Counting the vibrational levels of ²⁰²Hg–²⁰Ne

Let ρ = r/(4 Å) > 0 be the scaled separation in ²⁰²Hg–²⁰Ne, and u = 1/ρ. Without rotation, in cm⁻¹,

H = −B d²/dρ² + V, B = 0.05792, V = −25.5u⁶ − 126.1u⁸ + 116.3u¹⁰.

B belongs to the reduced mass 18.19 daltons. V was fitted to counterpoise-corrected CCSD(T) energies in a diffuse triple-zeta basis from 3.6 to 8.1 Å (rms error 1% of the depth), so its coefficients are not the true long-range constants. The rounded numbers define H, whose continuum starts at 0.

Bound the number N of negative eigenvalues, and the scattering length of this model. All claims are about this model, not about experiment.

Bounds on the scattering length, and figures marked "at least" or "at most", are rounded outwards (lower ones down, upper ones up).

The substitution ψ(ρ) = ρφ(u) turns ⟨H⟩/B into ∫(φ′² + qφ²)du, where bound states have φ(0) = 0, and

q = V/(Bu⁴) ≈ −440.3u² − 2177u⁴ + 2008u⁶.

The long tail is now a finite well, since q ≥ 0 beyond u ≈ 1.12182. Bargmann's bound is the integral of u|q| over that well, about 174.32 + 723.24 − 629.59 = 267.97, so N ≤ 267.

The curve Au¹⁰ − Cu⁶ is solvable at zero energy, by u·exp(−√(A/B)u⁴/4) times Laguerre polynomials, and gains a level each time C/√(AB) passes 5, 13, 21, …. It lies under V for A = 48 and C = 83.71, as 58.21 − 126.1u² + 68.3u⁴ ≥ 0. Then C/√(AB) = 50.20, so N ≤ 6.

By Sturm's oscillation theorem, N is the number of nodes of the solution of φ″ = qφ that decays into the repulsive wall; it need not vanish at u = 0. Enclose q between staircases and integrate from a point beyond which q ≥ 0. The higher staircase, started with φ = 0, raises H and can only lose nodes. The lower one, started with φ′ = 0, can only gain them. On 5 steps of 0.23, with the phase 0.23√(−q) of each step in units of π:

u | q at most | phase | nodes so far | q at least | phase | nodes so far
1.15 to 0.92 | 255 | – | 0 | −715 | 1.96 | 2
0.92 to 0.69 | −486 | 1.61 | 1 | −718 | 1.96 | 4
0.69 to 0.46 | −171 | 0.96 | 2 | −487 | 1.62 | 6
0.46 to 0.23 | −29 | 0.39 | 3 | −172 | 0.96 | 6
0.23 to 0 | 0 | – | 3 | −30 | 0.40 | 7

These staircases give 3 ≤ N ≤ 7. Once the two counts agree, no level crosses zero between the staircases, and the scattering length −4φ′(0)/φ(0) Å lies between theirs. Starting from u = 1.4:

steps | N | scattering length (Å) | time
16 | 4 to 6 | no bound | 20 ms
64 | 5 | [−20, 9] | 70 ms
256 | 5 | [−0.4, 4.2] | 10 ms
1024 | 5 | [1.6, 2.8] | 50 ms
4096 | 5 | [2.05, 2.33] | 200 ms
16384 | 5 | [2.160, 2.228] | 900 ms

So ²⁰²Hg–²⁰Ne has exactly 5 vibrational levels in this model. Bargmann's integral is 53.6 times that, and the solvable curve has 1 too many. The semiclassical count, the integer part of ∫√(−q)du/π + 3/8 = 5.725, is right. Gribakin and Flambaum's estimate of the length is 8.75802(1 − tan 5.2253593π) = 1.261 Å, which is too low by at least 0.89 Å. Some other isotopes, with 16384 steps:

pair | B | semiclassical | N | scattering length (Å)
¹⁹⁹Hg–²¹Ne | 0.05548 | 5.84 | 5 | [−6.32, −6.14]
²⁰²Hg–²¹Ne | 0.05539 | 5.85 | 5 | [−6.87, −6.68]
²⁰⁰Hg–²²Ne | 0.05319 | 5.96 | 5 | [−57.3, −54.8]
²⁰²Hg–²²Ne | 0.05313 | 5.96 | 5 | [−62.9, −60.1]

Gaps and ratios use the printed bounds unless stated. Intermediate decimals and uncertified values are each rounded from full precision.